BH₃⁷⁺ as a kite: a lower bound from the local energy, built term by term

An electron moves around these fixed nuclei, with positions (x, y, z) in bohr:
  1: charge 5 at (0.023, 0, 0)
  2: charge 1 at (−1.237, 0, 0)
  3: charge 1 at (−0.817, 0.42, 0)
  4: charge 1 at (−0.817, −0.42, 0)
E is the ground-state energy. In atomic units, without the constant repulsion between the nuclei, H = −∇²/2 + V, where V is the sum over the nuclei of −(charge)/(distance from the nucleus). Write Δ for ∇².
A variational calculation with many Gaussians gives E ≈ −15.452 (computed). The task is to prove a lower bound without a basis set.

Terms that are alike share a coefficient, and are written as sums:
  Σ is over all the nuclei
  Σ_A is over nucleus 1
  Σ_B is over nucleus 2
  Σ_C is over nuclei 3 and 4
  Σ_K is over the pairs (2, 3) and (2, 4), 0.59 apart
  Σ_L is over the pair (3, 4), 0.84 apart
  Σ_M is over the pairs (1, 3) and (1, 4), 0.94 apart
  Σ_N is over the pair (1, 2), 1.3 apart
Inside a sum, a is the electron's distance from the first nucleus and b from the second. So |∇a| = 1 and Δa = 2/a, and c = ∇a·∇b is the cosine of the angle between the directions to the two nuclei. Also r² = x² + y² + z².

The local energy of φ = exp(−S) is
  W = Hφ/φ = V + ΔS/2 − |∇S|²/2.
For any state ψ, integration by parts gives ⟨ψ|H − W|ψ⟩ = ∫|∇ψ − ψ∇φ/φ|²/2 ≥ 0, so E ≥ inf W (Barta's inequality). Here S must be finite inside the region. It may have cusps, but no kink across a surface, which would add a delta function to W. W is concave in the coefficients of S, so optimizing them is a convex problem with one constraint for each configuration, and only a few constraints are active. Adding a multiple of f to S changes W at the rate Δf/2 − ∇S·∇f. It can raise the best bound by at most its coefficient times the sum of these rates, weighted by the active constraints' Lagrange multipliers. Limits are for ε → 0⁺. Where W diverges, the constraint is that its leading coefficient is not negative, and the rates are those of that coefficient. The rates use the printed coefficients. Multipliers and optimized values are only computed. The multipliers add up to 1, apart from those where W diverges, and negligible ones are left out. “Proved” means that W ≥ the bound was verified for all configurations by interval arithmetic on boxes, with 1/r as a coordinate far away, and with each pole bounded through its coefficient. Proved bounds are rounded down, and the gaps and their percentages come from the bounds and E as printed.

Start with S = α Σ_A(a) + β Σ_B(a) + γ Σ_C(a), a product of orbitals on all the nuclei. W's poles at the nuclei must not be negative, so α ≥ 5, β ≥ 1 and γ ≥ 1. But far away all the ∇a are parallel, so |∇S|² tends to at least 64, and the best bound is only −32. S needs each cusp only near its own nucleus.

Each new term comes from a scan of simple ones, with additive constants sized from the variational calculation. Every candidate in turn is added, with all the coefficients roughly optimized, and one is picked by how close its bound comes to the computed E, with a penalty for a long formula. The other candidates shown are sampled afterwards, favouring those that gain, but leaving out any that beat it or nearly tie. Pairs of the candidates shown are tried too, though some may be skipped. A pair is kept only if it looks clearly better than those tried that include the term picked and have no tiny coefficient. The search also tries dropping a term that it added earlier. These tries are reported only when they are adopted.

Round 1. About 350 candidates are tried for a term δf, including these:
  f = Σ_M((a − b)⁴), Δf = Σ_M(8(a − b)³/a − 8(a − b)³/b + 24(1 − c)(a − b)²).
  f = Σ_M((a − b)²), Δf = Σ_M(12 − 4a/b − 4b/a − 4c).
  f = ln(Σ_A(exp(−2.5a)) + Σ_B(exp(−2.5a)) + 0.2 Σ_C(exp(−2.5a))).
  f = ln(10 Σ_A(exp(−2.5a)) + Σ_B(exp(−2.5a)) + Σ_C(exp(−2.5a))).
  f = Σ_M(1/(0.2 + ab)), Δf = Σ_M(−2a/(b(0.2 + ab)²) − 2b/(a(0.2 + ab)²) − 2c/(0.2 + ab)² + 2a²/(0.2 + ab)³ + 2b²/(0.2 + ab)³ + 4abc/(0.2 + ab)³).
With all the coefficients optimized again:
  f | best δ | bound
  Σ_M((a − b)⁴) | −0.23 | −18.25
  Σ_M((a − b)²) | −0.40 | −16.69
  ln(Σ_A(exp(−2.5a)) + Σ_B(exp(−2.5a)) + 0.2 Σ_C(exp(−2.5a))) | −0.79 | −15.80
  ln(10 Σ_A(exp(−2.5a)) + Σ_B(exp(−2.5a)) + Σ_C(exp(−2.5a))) | −1.1 | −15.61
  Σ_M(1/(0.2 + ab)) | −0.11 | −19.88
Keep ln(10 Σ_A(exp(−2.5a)) + Σ_B(exp(−2.5a)) + Σ_C(exp(−2.5a))), so that S = α Σ_A(a) + β Σ_B(a) + γ Σ_C(a) + δ ln(10 Σ_A(exp(−2.5a)) + Σ_B(exp(−2.5a)) + Σ_C(exp(−2.5a))).
With δ = −1, γ = −0.02, β = 0.11 and α = 2.584, E ≥ −15.616 is proved, which leaves a gap of 0.16 to the computed E.
At the optimum, the active constraints are:
  (1) (−0.21, 0.01, 0.25), 0.34 from nucleus 1: multiplier 0.45
  (2) (0.15, 0, 0), 0.13 from nucleus 1: multiplier 0.39
  (3) (−0.15, 0.27, 0), 0.32 from nucleus 1: multiplier 0.16

Round 2. About 350 candidates are tried for a term ηf, including these:
  f = Σ_L(ln(a + b)), Δf = Σ_L(2/(a(a + b)) + 2/(b(a + b)) − 2(1 + c)/(a + b)²).
  f = Σ_M(ab/(0.1 + a + b)), Δf = Σ_M(2a/(b(0.1 + a + b)) + 2b/(a(0.1 + a + b)) + 2c/(0.1 + a + b) − 2a(2 + c)/(0.1 + a + b)² − 2b(2 + c)/(0.1 + a + b)² + 4ab(1 + c)/(0.1 + a + b)³).
  f = Σ_M(ab/(1 + a + b)), Δf = Σ_M(2a/(b(1 + a + b)) + 2b/(a(1 + a + b)) + 2c/(1 + a + b) − 2a(2 + c)/(1 + a + b)² − 2b(2 + c)/(1 + a + b)² + 4ab(1 + c)/(1 + a + b)³).
  f = Σ_M(ln(a + b)), Δf = Σ_M(2/(a(a + b)) + 2/(b(a + b)) − 2(1 + c)/(a + b)²).
  f = Σ_M(1/(a + b)), Δf = Σ_M(−2/(a(a + b)²) − 2/(b(a + b)²) + 4(1 + c)/(a + b)³).
With all the coefficients optimized again:
  f | rates at (1), (2), (3) | weighted sum | best η | bound
  Σ_L(ln(a + b)) | 2.66, −3.96, 2.15 | −0.0034 | no gain (meaning under about 1% of what is left to gain)
  Σ_M(ab/(0.1 + a + b)) | −2.33, 3.06, −2.31 | −0.22 | −0.026 | −15.609
  Σ_M(ab/(1 + a + b)) | −1.18, 2.24, −1.17 | 0.16 | 0.17 | −15.590
  Σ_M(ln(a + b)) | 0.070, −4.5, 0.45 | −1.7 | −0.059 | −15.523
  Σ_M(1/(a + b)) | 0.94, 6.2, −0.065 | 2.8 | 0.032 | −15.535
Keep Σ_M(ln(a + b)), so that S = α Σ_A(a) + β Σ_B(a) + γ Σ_C(a) + δ ln(10 Σ_A(exp(−2.5a)) + Σ_B(exp(−2.5a)) + Σ_C(exp(−2.5a))) + η Σ_M(ln(a + b)).
With η = −0.06, δ = −1.1, γ = 0.07, β = 0.052 and α = 2.441, E ≥ −15.526 is proved, which leaves a gap of 0.074.
At the optimum, the active constraints are:
  (1) (0.22, 0, 0), 0.20 from nucleus 1: multiplier 0.43
  (2) (−0.24, 0.1, 0), 0.28 from nucleus 1: multiplier 0.36
  (3) (−0.15, 0, 0.43), 0.46 from nucleus 1: multiplier 0.21
  (4) (0.023 + ε, 0, 0), on nucleus 1: εW → α − 2.44δ + 2.13η − 5 (to three digits), multiplier 1.1

Round 3. About 350 candidates are tried for a term ζf, including these:
  f = Σ_L(1/(0.2 + ab)), Δf = Σ_L(−2a/(b(0.2 + ab)²) − 2b/(a(0.2 + ab)²) − 2c/(0.2 + ab)² + 2a²/(0.2 + ab)³ + 2b²/(0.2 + ab)³ + 4abc/(0.2 + ab)³).
  f = Σ_M((a − b)⁴).
  f = Σ_M(a/(a + b)), Δf = Σ_M(2/(a(a + b)) − 2(2 + c)/(a + b)² − 2a/(b(a + b)²) + 4a(1 + c)/(a + b)³).
  f = Σ_K((a − b)³), Δf = Σ_K(−6a²/b + 30a + 6b²/a − 30b − 12ac + 12bc).
  f = Σ_C(ln(0.2 + a²)), Δf = Σ_C(6/(0.2 + a²) − 4a²/(0.2 + a²)²).
  f = ln(Σ(1/(1 + a))), for which, with m for the sum, ∇m = Σ((−1/(1 + a)²)∇a), Δm = Σ(2/(1 + a)³ − 2/(a(1 + a)²)) and Δf = Δm/m − |∇m|²/m².
  f = Σ_N(ln(a² + b²)), Δf = Σ_N(12/(a² + b²) − 4a²/(a² + b²)² − 4b²/(a² + b²)² − 8abc/(a² + b²)²).
With all the coefficients optimized again:
  f | rates at (1), (2), (3), (4) | weighted sum | best ζ | bound
  Σ_L(1/(0.2 + ab)) | 5.23, −10.5, 1.85, 0 | −1.1 | −0.0028 | −15.522
  Σ_M((a − b)⁴) | −22, 11, 5.6, −6.6 | −12 | −0.0039 | −15.484
  Σ_M(a/(a + b)) | −0.819, −4.55, −3.10, 2.13 | −0.30 | no gain
  Σ_K((a − b)³) | −0.11, 0.54, 0.68, 0 | 0.29 | 0.0062 | −15.522
  Σ_C(ln(0.2 + a²)) | −13.1, 17.9, −1.05, 0 | 0.59 | 0.0076 | −15.521
  ln(Σ(1/(1 + a))) | 1.4, −1.2, 0.76, −0.40 | −0.11 | −0.19 | −15.514
  Σ_N(ln(a² + b²)) | −6.3, 9.7, −0.74, 0 | 0.63 | 0.0029 | −15.522
Keep Σ_M((a − b)⁴), so that S = α Σ_A(a) + β Σ_B(a) + γ Σ_C(a) + δ ln(10 Σ_A(exp(−2.5a)) + Σ_B(exp(−2.5a)) + Σ_C(exp(−2.5a))) + η Σ_M(ln(a + b)) + ζ Σ_M((a − b)⁴).
With ζ = −0.004, η = −0.057, δ = −0.91, γ = 0.089, β = 0.035 and α = 2.874, E ≥ −15.486 is proved, which leaves a gap of 0.034.
At the optimum, the active constraints are:
  (1) (0.162, 0, 0.156), 0.21 from nucleus 1: multiplier 0.47
  (2) (−0.18, 0.18, 0), 0.27 from nucleus 1: multiplier 0.26
  (3) (−0.15, 0, 0.41), 0.45 from nucleus 1: multiplier 0.17
  (4) (−0.03, 0, 0), 0.053 from nucleus 1: multiplier 0.07
  (5) (−1.68, 0, 0), 0.44 from nucleus 2: multiplier 0.03

Round 4. About 350 candidates are tried for a term κf, including these:
  f = ln(0.7 Σ_A(exp(−6a)) + Σ_B(exp(−6a)) + Σ_C(exp(−6a))).
  f = y²/(0.05 + r²)², Δf = 2/(0.05 + r²)² − 28y²/(0.05 + r²)³ + 24r²y²/(0.05 + r²)⁴.
  f = Σ_K(ln(a + b)), Δf = Σ_K(2/(a(a + b)) + 2/(b(a + b)) − 2(1 + c)/(a + b)²).
  f = ln(Σ_A(exp(−5a)) + Σ_B(exp(−5a)) + 0.7 Σ_C(exp(−5a))).
  f = y²/(0.02 + r²)², Δf = 2/(0.02 + r²)² − 28y²/(0.02 + r²)³ + 24r²y²/(0.02 + r²)⁴.
With all the coefficients optimized again:
  f | rates at (1), (2), (3), (4), (5) | weighted sum | best κ | bound
  ln(0.7 Σ_A(exp(−6a)) + Σ_B(exp(−6a)) + Σ_C(exp(−6a))) | 2.5, 9.1, 18, −82, 18 | 1.4 | 0.0094 | −15.474
  y²/(0.05 + r²)² | 99, −65, 17, 390, 0.12 | 60 | 0.000011 | −15.484
  Σ_K(ln(a + b)) | −5.4, 7.1, 0.10, 9.7, −11 | −0.33 | −0.0023 | −15.484
  ln(Σ_A(exp(−5a)) + Σ_B(exp(−5a)) + 0.7 Σ_C(exp(−5a))) | 2.2, 6.5, 14, −68, 15 | 0.79 | 0.025 | −15.472
  y²/(0.02 + r²)² | 200, −25, 23, 2300, 0.12 | 250 | 0.0000031 | −15.483
Keep ln(Σ_A(exp(−5a)) + Σ_B(exp(−5a)) + 0.7 Σ_C(exp(−5a))), so that S = α Σ_A(a) + β Σ_B(a) + γ Σ_C(a) + δ ln(10 Σ_A(exp(−2.5a)) + Σ_B(exp(−2.5a)) + Σ_C(exp(−2.5a))) + η Σ_M(ln(a + b)) + ζ Σ_M((a − b)⁴) + κ ln(Σ_A(exp(−5a)) + Σ_B(exp(−5a)) + 0.7 Σ_C(exp(−5a))).
With κ = 0.025, ζ = −0.003, η = −0.06, δ = −1.008, γ = 0.085, β = 0.0369 and α = 2.7692, E ≥ −15.4731 is proved, which leaves a gap of 0.021.

In all, S = 2.7692 Σ_A(a) + 0.0369 Σ_B(a) + 0.085 Σ_C(a) − 1.008 ln(10 Σ_A(exp(−2.5a)) + Σ_B(exp(−2.5a)) + Σ_C(exp(−2.5a))) − 0.06 Σ_M(ln(a + b)) − 0.003 Σ_M((a − b)⁴) + 0.025 ln(Σ_A(exp(−5a)) + Σ_B(exp(−5a)) + 0.7 Σ_C(exp(−5a)))
gives E ≥ −15.4731. The gap is 0.14% of the binding energy, −E.